Frustrating spins 3/2 and 5/2 on a doubly bridged pair of triangles

Sites 1, 3, 5, 6 have spin s = 3/2; sites 2, 4 have spin s = 5/2. H = Σ J Sᵢ·Sⱼ over 8 bonds:
J = 1 on 1–2, 2–3, 2–5, 3–4, 4–5, 4–6
J = x on 1–3, 5–6
As x rises from 0, bound the first point x* at which the ground state's total spin changes.

Bounds are rounded outwards (lower ones down, upper ones up), and the intercepts and slopes of the states' lines are rounded up. Percentages come from the printed bounds.

Write H = A + xB. For x ≤ 0, Lieb–Mattis applies to the sublattices {1,3,5,6} and {2,4}, of spins 4×3/2 = 6 and 2×5/2 = 5, so S = 1. Let E be the lowest energy with S = 1, and F that of the other 11 sectors. Certified diagonalization (<0.1 s) gives, at x = 0:
S | multiplets | energy ≥ | slope ⟨B⟩ ≤
0 | 43 | −25.158 | 2.717
1 | 119 | −26.979 | 4.304
2 | 171 | −25.550 | 4.242
3 | 191 | −23.412 | 4.138
4 | 180 | −20.559 | 3.995
The 7 sectors left out have energy ≥ −16.970.

Split B into solvable pieces:
  S₁·S₃ ≥ −(3/2)×(3/2 + 1) = −3.75; likewise S₅·S₆
So B ≥ −2×3.75 = −7.5. By Weyl, F ≥ −25.55 − 7.5x while E's state at x = 0 gives E ≤ −26.978 + 4.304x, so x* ≥ 1.428/11.804 ≥ 0.120.

E and F are concave, so they lie above their chords and below their states' lines ⟨A⟩ + x⟨B⟩. The spin holds while one of E's lines is under F's chords, and has changed once one of F's lines is under E's chords. A coarse scan first finds the spin changed at x = 1, so start there.
x = 1: E ≥ −22.876 with line −26.211 + 3.336x, and F ≥ −23.229 (S = 0) with line −24.392 + 1.165x.
  −26.978 + 4.304x minus F's chord is −1.428 at 0 and 0.555 at 1, so x* ≥ 1×1.428/1.983 ≥ 0.72.
  −24.392 + 1.165x minus E's chord is 2.587 at 0 and −0.351 at 1, so x* ≤ 1×2.587/2.938 ≤ 0.89.
x = 0.8: E ≥ −23.631 with line −26.807 + 3.971x, and F ≥ −23.494 (S = 0) with line −24.676 + 1.48x.
  [0, 0.8] is safe: at worst, at 0.8, −23.630 < −23.494.
  −26.807 + 3.971x minus F's chord is −0.1362 at 0.8 and 0.393 at 1, so x* ≥ 0.8 + 0.2×0.1362/0.5292 ≥ 0.8514.
  −24.676 + 1.48x minus E's chord is 0.139 at 0.8 and −0.32 at 1, so x* ≤ 0.8 + 0.2×0.139/0.459 ≤ 0.8606.
x = 0.865: E ≥ −23.3755 with line −26.7375 + 3.8869x, and F ≥ −23.4004 (S = 0) with line −24.5951 + 1.3813x.
  −26.7375 + 3.8869x minus F's chord is −0.13398 at 0.8 and 0.0250685 at 0.865, so x* ≥ 0.8 + 0.065×0.13398/0.1590485 ≥ 0.8547.
  −24.5951 + 1.3813x minus E's chord is 0.14094 at 0.8 and −0.0247755 at 0.865, so x* ≤ 0.8 + 0.065×0.14094/0.1657155 ≤ 0.8553.

So 0.8547 ≤ x* ≤ 0.8553. The width is 0.070% of the lower end, and Weyl's bound reached 14% of that end. To first order in x, S = 0 would cross at (−25.158 + 26.979)/(4.304 − 2.717) ≈ 1.15. Classical spins start to cant near 0.833. Further diagonalization finds a ground state with S = 0 at x = 0.857 and 1; S = 1 at x = 1.5; S = 2 at x = 2 and 3; S = 3 at x = 5; S = 2 at x = 10.